Glauber dynamics of the Ising model with mixed couplings in a field on the ruby lattice 3.4.6.4

Every site of the ruby lattice 3.4.6.4 (each site has 2 hexagon bonds and 2 triangle bonds) has a spin + or −. A configuration's weight has a factor 5/3 per hexagon bond with equal spins, 3/5 per triangle bond with equal spins and 2 per +. At rate 1 each site is redrawn given the rest. Bound the generator's least nonzero decay rate Δ, for all large periodic systems whose sides are multiples of 6 cells.

All bounds and ranges are rounded outwards (lower limits down, upper ones up). The percentage width comes from the printed bounds.

Dobrushin's bound. A one-site difference between two coupled copies heals at rate 1. It spreads to a neighbour no faster than its influence, the total variation by which it changes that neighbour's law. So Δ ≥ 1 − Σ influence. Throughout, outside neighbours are treated as independent, even if shared or adjacent, which only adds cases. A site's law, as one neighbour (the partner) changes, with one row for each value of its odds:
other neighbours | odds +:− without the partner | P(+) if the partner is +, − | influence (decimals rounded up)
hexagon bond:
hexagon +, triangle ++ | 6:5 | 2/3, 18/43 | 32/129
hexagon +, triangle +− | 10:3 | 50/59, 2/3 | 32/177
hexagon +, triangle −− | 250:27 | 1250/1331, 50/59 | 0.0917
hexagon −, triangle ++ | 54:125 | 18/43, 162/787 | 0.2128
triangle bond:
hexagon ++, triangle + | 10:3 | 2/3, 50/59 | 32/177
hexagon ++, triangle − | 250:27 | 50/59, 1250/1331 | 0.0917
hexagon +−, triangle + | 6:5 | 18/43, 2/3 | 32/129
hexagon −−, triangle + | 54:125 | 162/787, 18/43 | 0.2128
Here 1 − (2·32/129 + 2·32/129) gives Δ ≥ 1/129.

Pairs. Minus the generator is a sum H of projectors hₓ = 1 − (conditional average over site x), which commute unless adjacent, so H² ≥ H + Σ{h,h′} over bonds. Also {h,h′} ≥ −c(h + h′), with c the two sites' maximal correlation given the rest. The largest distinct values:
bond | their odds without each other | joint weights | c²
hexagon | 6:5, 6:5 | [[36,18], [18,25]] | 576²/(54·43·54·43) = 1024/16641
triangle | 6:5, 6:5 | [[36,50], [50,25]] | 1600²/(86·75·86·75) = 1024/16641
So the largest c on each bond equals the largest influence, and this gains nothing on Dobrushin.

The coefficient of h may depend on the other sites, which h leaves alone. An exact check shows {h,h′} + ah + a′h′ ≥ 0 with these a, listed by the site's odds without its partner, for partner +, −:
hexagon bond: 6:5 → 0.278, 0.216; 10:3 → 0.24, 0.114; 250:27 → 0.257, 0.026; 54:125 → 0.262, 0.291
triangle bond: 10:3 → 0.154, 0.299; 250:27 → 0.086, 0.176; 54:125 → 0.141, 0.239; 6:5 → 0.193, 0.318
Over its bonds, a site's a add up, for example, to 2·0.278 + 2·0.154 = 0.864 amid hexagon ++, triangle ++; 2·0.24 + 0.299 + 0.086 = 0.865 amid hexagon ++, triangle +−; 0.216 + 0.262 + 2·0.193 = 0.864 amid hexagon +−, triangle ++; 0.278 + 0.114 + 0.154 + 0.318 = 0.864 amid hexagon +−, triangle +−; 2·0.257 + 2·0.176 = 0.866 amid hexagon ++, triangle −−; 0.24 + 0.026 + 2·0.299 = 0.864 amid hexagon +−, triangle −−; 2·0.216 + 0.239 + 0.193 = 0.864 amid hexagon −−, triangle +−; 2·0.114 + 2·0.318 = 0.864 amid hexagon −−, triangle −−. The largest possible sum is 0.866, so Δ ≥ 0.134.

Clusters. A semidefinite program shares the products in H² among the bonds and the connected sets of k sites, so that each set's Σb{h,h′} + Σah is ≥ 0 for every boundary. Then Δ ≥ 1 − Σa, summed over the sets that contain a site.
k | shapes | boundary cases | Δ ≥ (each a constant) | Δ ≥ (each a depends on the neighbours) | unknowns in the latter | seconds
2 | 2 | 20 | 0.00774 | 0.137 | 16 | 0.03
3 | 3 | 108 | 0.282 | 0.338 | 76 | 0.2
4 | 7 | 553 | 0.299 | 0.343 | 217 | 4
Without the positive products of non-neighbours, k = 4 gives 0.337.

Upper bound. Δ ≤ ⟨H²⟩/⟨H⟩ for any test function. Take Σεₓuₓ, with u = 1, −1 on +, − and ε having phases in multiples of π/3 whose differences have mean cosine 1 on hexagon bonds and −1/2 on triangle bonds (averaging over the pattern's symmetric images gives every such bond that mean). With dₓ = hₓuₓ, the ratio is 1 + 2Σ_bonds Re(ε*ε′)⟨dd′⟩/Σ_sites |ε|²⟨d²⟩. Each average lies between its extremes over all boundary conditions of a surrounding patch:
patch | ⟨d²⟩ | ⟨dd′⟩ hexagon | ⟨dd′⟩ triangle | Δ ≤
8 sites (0.01 s) | 0.593 to 0.828 | −0.184 to −0.099 | 0.098 to 0.177 | 0.643
10 sites (0.02 s) | 0.627 to 0.817 | −0.182 to −0.108 | 0.111 to 0.175 | 0.600
14 sites (0.04 s) | 0.685 to 0.803 | −0.177 to −0.128 | 0.125 to 0.163 | 0.526
20 sites (0.7 s) | 0.709 to 0.787 | −0.169 to −0.141 | 0.13 to 0.159 | 0.477
Per cell, the last is 1 + (−12·0.141 − 6·0.13)/(6·0.787). So 0.343 ≤ Δ ≤ 0.477, a width of 28% of the upper bound.